A particle in a wavy disc with the harmonics 1, 5 and 6

A hard wall follows (ρ cos t, ρ sin t), with ρ = 1 + 0.2 cos t + 0.05 cos 5t + 0.05 cos 6t. Bound the lowest eigenvalue λ of the continuum −∇² inside.

Bounds, including those on the sums u and v, are rounded outwards (lower ones down, upper ones up). Percentages come from the printed bounds.

The area is 1.0225π, so Faber–Krahn gives λ ≥ 5.655. In polar coordinates, these two sums solve −∇²ψ = k²ψ exactly, for k = 2.35 and 2.47:

u = J₀(2.35r) + 0.46 J₁(2.35r) cos θ + 0.02 J₂(2.35r) cos 2θ + 0.07 J₃(2.35r) cos 3θ − 0.3 J₄(2.35r) cos 4θ + 3.5 J₅(2.35r) cos 5θ + 8.9 J₆(2.35r) cos 6θ
v = J₀(2.47r) + 0.48 J₁(2.47r) cos θ + 0.01 J₂(2.47r) cos 2θ + 0.02 J₃(2.47r) cos 3θ − 0.49 J₄(2.47r) cos 4θ + 3.3 J₅(2.47r) cos 5θ + 4.6 J₆(2.47r) cos 6θ

Along the part of the wall that symmetry doesn't repeat, with each term rounded to three decimals and left out if that gives zero:

t | r | u on the wall | v on the wall
0° | 1.300 | −0.278 + 0.146 + 0.010 + 0.022 − 0.042 + 0.163 + 0.112 = 0.133 | −0.323 + 0.123 + 0.005 + 0.007 − 0.079 + 0.188 + 0.075 = −0.004
15° | 1.206 | −0.199 + 0.177 + 0.008 + 0.014 − 0.017 + 0.031 = 0.014 | −0.253 + 0.161 + 0.004 + 0.004 − 0.032 + 0.036 = −0.080
30° | 1.080 | −0.067 + 0.194 + 0.005 + 0.012 − 0.063 − 0.041 = 0.040 | −0.128 + 0.188 + 0.002 + 0.022 − 0.074 − 0.028 = −0.018
45° | 1.106 | −0.096 + 0.153 − 0.012 + 0.025 − 0.057 = 0.013 | −0.156 + 0.147 − 0.004 + 0.048 − 0.067 = −0.032
60° | 1.175 | −0.169 + 0.097 − 0.005 − 0.019 + 0.015 + 0.053 + 0.065 = 0.037 | −0.225 + 0.090 − 0.002 − 0.006 + 0.029 + 0.062 + 0.044 = −0.008
75° | 1.100 | −0.090 + 0.057 − 0.008 − 0.012 − 0.012 + 0.076 = 0.011 | −0.150 + 0.054 − 0.004 − 0.004 − 0.024 + 0.090 = −0.038
90° | 0.950 | 0.092 − 0.008 − 0.015 − 0.020 = 0.049 | 0.031 − 0.004 − 0.029 − 0.014 = −0.016
105° | 0.900 | 0.158 − 0.067 − 0.007 + 0.007 − 0.006 − 0.031 = 0.054 | 0.098 − 0.069 − 0.003 + 0.002 − 0.012 − 0.037 = −0.021
120° | 0.925 | 0.125 − 0.129 − 0.004 + 0.011 + 0.007 − 0.018 + 0.017 = 0.009 | 0.064 − 0.130 − 0.002 + 0.004 + 0.013 − 0.021 + 0.012 = −0.060
135° | 0.894 | 0.166 − 0.185 + 0.007 + 0.012 + 0.022 = 0.022 | 0.106 − 0.188 + 0.002 + 0.024 + 0.026 = −0.030
150° | 0.820 | 0.266 − 0.231 + 0.003 + 0.004 + 0.018 − 0.009 = 0.051 | 0.209 − 0.239 + 0.002 + 0.009 + 0.021 − 0.006 = −0.004
165° | 0.794 | 0.302 − 0.258 + 0.006 − 0.005 − 0.004 − 0.005 = 0.036 | 0.247 − 0.268 + 0.003 − 0.002 − 0.008 − 0.005 = −0.033
180° | 0.800 | 0.293 − 0.268 + 0.007 − 0.008 − 0.008 − 0.018 + 0.008 = 0.006 | 0.238 − 0.278 + 0.003 − 0.003 − 0.016 − 0.022 + 0.005 = −0.073

A fine grid with a bound on the second derivative proves u ≥ 0.0049 and v ≤ −0.0034 on the whole wall. As v(0) = 1, a nodal domain of v lies inside, so λ ≤ 2.47² = 6.1009. If u were negative somewhere inside, that nodal domain would have the level 2.35², and so by Faber–Krahn an area of at least 1.047π. The area 1.0225π is too small. So u is positive, and by Barta λ ≥ 2.35² = 5.5225, which falls short of the first bound. Linear programs for the coefficients, which must leave a margin for the gaps in the grid, give:

highest order | lower | upper | gap/upper | time
0 | 3.42 | 9.18 | 63% | 0.1 s
1 | 4.90 | 6.65 | 26% | 0.2 s
2 | 4.96 | 6.51 | 24% | 0.3 s
4 | 4.99 | 6.50 | 23% | 0.4 s
7 | 5.65 | 6.00 | 5.8% | 0.6 s
11 | 5.75 | 5.89 | 2.4% | 0.9 s
17 | 5.796 | 5.843 | 0.80% | 1.4 s

The best lower bound, 5.796, beats Faber–Krahn by 2.5%.